The transverse-field Ising model on a polyhedron of 6 triangles and 6 quadrilaterals, at Γ = 0.5

With Pauli matrices on 11 sites, H = C − Γ Σ Xᵢ and C = Σ J ZᵢZⱼ over 21 bonds:
J = −1 on the path 1–2–…–11, 1–4, 1–10, 2–11, 3–8, 4–7, 4–8, 4–10, 5–10, 6–9, 8–10, 8–11
Bound the lowest energy E₀.

Bounds are rounded outwards (lower ones down, upper ones up), and the values g(b) are rounded down before they are summed. Errors come from the printed bounds.

C is least, −21, in 2 configurations, such as all up. So −21 − 11×0.5 = −26.5 ≤ E₀ ≤ −21. Give each site half of its bonds' energy, of size at most ½Σ|J|. Xᵢ anticommutes with that, so E₀ ≥ −8×√(0.5² + 1.5²) − 3×√(0.5² + 3²) ≥ −21.774.

No off-diagonal element is positive, so E₀ ≥ min Hψ/ψ over configurations, for any ψ > 0 (Barta). Take ψ = r^(C/2) with r = 0.6. If flipping site i raises C by 2bᵢ, then Hψ/ψ = Σ g(bᵢ) with g(b) = −b/2 − 0.5×0.6ᵇ, which is at least −3.024 at b = 6, −2.065 at 4, −1.608 at 3, −1.18 at 2, −0.8 at 1, −0.5 at 0, −0.334 at −1, −0.389 at −2, −0.815 at −3, −1.859 at −4, −7.717 at −6. The worst configuration at each value of C:
C | configurations | down spins of the worst | Hψ/ψ
−21 | 2 | {} | 3g(6) + 8g(3) ≥ −21.936
−15 | 16 | {2} | 3g(6) + 4g(3) + 3g(1) + g(−3) ≥ −18.719
−13 | 12 | {1,2} | g(6) + 2g(4) + 4g(3) + 2g(1) + 2g(−1) ≥ −15.854
−11 | 12 | {1,2,3} | 2g(4) + 4g(3) + g(2) + 2g(1) + 2g(−1) ≥ −14.01
−9 | 54 | {4} | 2g(4) + 4g(3) + 4g(1) + g(−6) ≥ −21.479
−7 | 84 | {1,4} | g(4) + 3g(3) + g(2) + 4g(1) + g(−1) + g(−4) ≥ −13.462
−5 | 168 | {1,2,4} | g(4) + 2g(3) + g(2) + 4g(1) + 2g(−1) + g(−4) ≥ −12.188
−3 | 296 | {2,4} | 2g(4) + 2g(3) + 3g(1) + 2g(−1) + g(−3) + g(−6) ≥ −18.946
−1 | 342 | {1,2,8} | 2g(3) + 2g(2) + 2g(1) + 4g(−1) + g(−6) ≥ −16.229
1 | 360 | {1,2,4,6} | g(4) + g(2) + 3g(1) + 4g(−1) + g(−3) + g(−4) ≥ −9.655
3 | 324 | {2,4,6} | 2g(4) + 2g(1) + 4g(−1) + 2g(−3) + g(−6) ≥ −16.413
5 | 204 | {1,2,6,8} | 2g(2) + g(1) + 6g(−1) + g(−3) + g(−6) ≥ −13.696
7 | 114 | {1,2,5,6,8} | 2g(0) + 8g(−1) + g(−6) ≥ −11.389
9 | 52 | {1,3,5,7,9} | g(3) + 2g(0) + g(−1) + g(−2) + 6g(−3) ≥ −8.221
11 | 6 | {2,4,6,8} | g(2) + 4g(−1) + 4g(−3) + 2g(−4) ≥ −9.494
15 | 2 | {2,4,6,8,10} | 3g(−2) + 8g(−3) ≥ −7.687
So Barta's bound is E₀ ≥ −21.936.

The eigenvector certifies −21.39593 ≤ E₀ ≤ −21.39592. It has mean X ≈ 0.14, and weight ≈ 0.94 on the 2 minima of C. Optimized Barta and Rayleigh bounds, with sizes counted after symmetry, and errors from that upper end relative to the 0.39592 that it gains below −21:
  log ψ ∝ C (1 parameter): −21.914 (131%) and −21.316 (20%)
  a weight per bond (3 parameters): −21.629 (59%) and −21.331 (16%)
  + ZᵢZⱼ at distance 2 (8 parameters, 0.1 s): −21.411 (3.8%) and −21.385 (2.8%)
  + all ZᵢZⱼ (10 parameters): −21.408 (3.1%) and −21.3882 (1.9%)
  + any function of each bᵢ (16 parameters, 0.1 s): −21.39659 (0.17%) and −21.39567 (0.063%)
Minimizing ⟨H⟩ subject only to ⟨O†O⟩ ≥ 0 needs no enumeration. It gives −21.447 (13%; 33 moments) with O spanned by 1 and single Paulis, −21.447 (13%; 67 moments) with bond ZZ too and −21.39621 (0.073%; 393 moments, 0.8 s) with all bond strings.

The two simple lower bounds at other fields, each retuned:
Γ | anticommutation ≥ | r | Barta ≥ | E₀ ≤
0.25 | −21.20 | 0.53 | −21.32 | −21.09
1 | −23.91 | 0.677 | −23.78 | −22.58
3 | −39.57 | 0.8395 | −38.35 | −35.59
10 | −112.22 | 0.9499 | −111.61 | −110.55